Flux 0 or π in the t–J model on the two-leg ladder

Spin-½ electrons move on an infinite one-dimensional lattice with sites A and B in each cell, and the operators c are projected so that no site is doubly occupied. Each cell's bonds, with the far end's cell offset in brackets, are of two types:
  α (legs): A–A(1), B–B(1)
  β (rungs): A–B
Each site has three bonds.

  H = Σ_bonds [−t T_ij + J(S_i·S_j − (1/4) n_i n_j)],

with T_ij = Σ_σ (c†_iσ c_jσ + h.c.), n_i = n_i↑ + n_i↓ and S_i the spin at i. Here t = 1 and J = 2. In a second model t has the opposite sign on B–B(1) and A–B, in every cell. Which has the lower ground-state energy per site e, at n = 1/6, 1/4, 1/2, 2/3 and 3/4 electrons per site?

Bounds are rounded outwards (lower ones down, upper ones up), and a tiny safety margin can shift even round values. Gaps come from the printed numbers.

Only the product of signs around a ring matters. The mean diagonal element of the k-th power of the matrix −t_ij sums closed walks of k steps. For k = 2 to 6 it is 3, 0, 19, 0 and 141 in the first model, and 3, 0, 11, 0 and 45 in the second, so rings of four sites tell them apart.

Lower bounds come from Anderson's argument. In a symmetry-averaged state equivalent terms have equal means, so one cell of H − μ Σ n_i has the same mean as any cluster operator h with the same total coefficient for each type of term. That mean is at least the lowest level of h over all particle numbers. All sites are equivalent. In the second model the symmetries may change signs of c, so within a type a hopping on a reversed bond counts with a minus sign. The coefficients are optimized on the sites A0 B0 A1 B1 A2, and then on A0 B0 A1 B1 A2 B2 A3 B3 A4 B4, there with T_ij and S_i·S_j allowed on further pairs, in 4 s a point. Sites are named by position, so B1 is site B of cell 1. Upper bounds are from matrix-product states of bond dimension up to 56. The gap between the two is given relative to the energy that the upper bound gains over uncorrelated sites, filled at random.

For the first model at n = 1/2, with sites numbered from 1 as listed, the coefficients on five sites, at μ = −1.41, round to
  h = −0.59 T_13 − 0.45 T_24 − 0.96 T_35 − 0.39 T_12 − 0.61 T_34 + 1.52 S_1·S_3 + 0.69 S_2·S_4 + 1.79 S_3·S_5 + 0.49 S_1·S_2 + 1.51 S_3·S_4 − 0.34 n_1 n_3 + 0.08 n_2 n_4 − 0.74 n_3 n_5 − 0.01 n_1 n_2 − 0.49 n_3 n_4 + 0.22 n_1 − 0.01 n_2 + 1.77 n_3 + 0.34 n_4 + 0.5 n_5.
With 0, 1, 2, … electrons the lowest levels are about 0.00, −0.68, −1.290, −1.289, −1.298, −1.24. The proved minimum gives e ≥ [−1.2983 − 1.41]/2 ≥ −1.3542. A separate certificate, not shown, has less rounded coefficients, and its own minimum over all particle numbers gives −1.3501.

For the second, the coefficients on five sites, at μ = −2.21, round to
  h = −0.97 T_13 + 0.84 T_24 − 0.19 T_35 + 0.48 T_12 + 0.52 T_34 + 1.8 S_1·S_3 + 1.54 S_2·S_4 + 0.66 S_3·S_5 + 0.85 S_1·S_2 + 1.15 S_3·S_4 − 0.69 n_1 n_3 − 0.62 n_2 n_4 + 0.31 n_3 n_5 − 0.25 n_1 n_2 − 0.25 n_3 n_4 + 1.1 n_1 + 1.05 n_2 + 1.28 n_3 + 1.09 n_4 − 0.1 n_5.
The levels are about 0.00, −0.172, −0.205, −0.202, −0.202, 0.08. The proved minimum gives e ≥ [−0.2053 − 2.21]/2 ≥ −1.2077. A separate certificate with less rounded coefficients gives −1.2066.

The table's other lower bounds, including all those on 10 sites, come from separate certificates that are not shown. Unless stated otherwise, what follows uses the better lower bound in each row.
n | model | lower bound, 5 sites | lower bound, 10 sites | upper bound | uncorrelated sites | gap
1/6 | first | −0.5001 | −0.5001 | −0.4849 | −0.0208 | 3.3%
1/6 | second | −0.4134 | −0.3972 | −0.3828 | −0.0208 | 4.0%
1/4 | first | −0.7501 | −0.7222 | −0.7004 | −0.0469 | 3.3%
1/4 | second | −0.6201 | −0.5887 | −0.5666 | −0.0469 | 4.3%
1/2 | first | −1.3501 | −1.2075 | −1.1740 | −0.1875 | 3.4%
1/2 | second | −1.2066 | −1.1150 | −1.0705 | −0.1875 | 5.0%
2/3 | first | −1.5744 | −1.4536 | −1.4234 | −0.3333 | 2.8%
2/3 | second | −1.5654 | −1.4154 | −1.3635 | −0.3333 | 5.0%
3/4 | first | −1.6835 | −1.5726 | −1.5455 | −0.4219 | 2.4%
3/4 | second | −1.6984 | −1.5573 | −1.5016 | −0.4219 | 5.2%

The second energy minus the first lies, at
  n = 1/6: between −0.3972 + 0.4849 = 0.0877 and −0.3828 + 0.5001 = 0.1173, so the first model is lower.
  n = 1/4: between −0.5887 + 0.7004 = 0.1117 and −0.5666 + 0.7222 = 0.1556, so the first model is lower.
  n = 1/2: between −1.1150 + 1.1740 = 0.059 and −1.0705 + 1.2075 = 0.137, so the first model is lower.
  n = 2/3: between −1.4154 + 1.4234 = 0.008 and −1.3635 + 1.4536 = 0.0901, so the first model is lower.
  n = 3/4: between −1.5573 + 1.5455 = −0.0118 and −1.5016 + 1.5726 = 0.071, so these bounds do not decide. The trial energies differ by 0.0439.
The 5-site bounds already decide n = 1/6 and 1/4.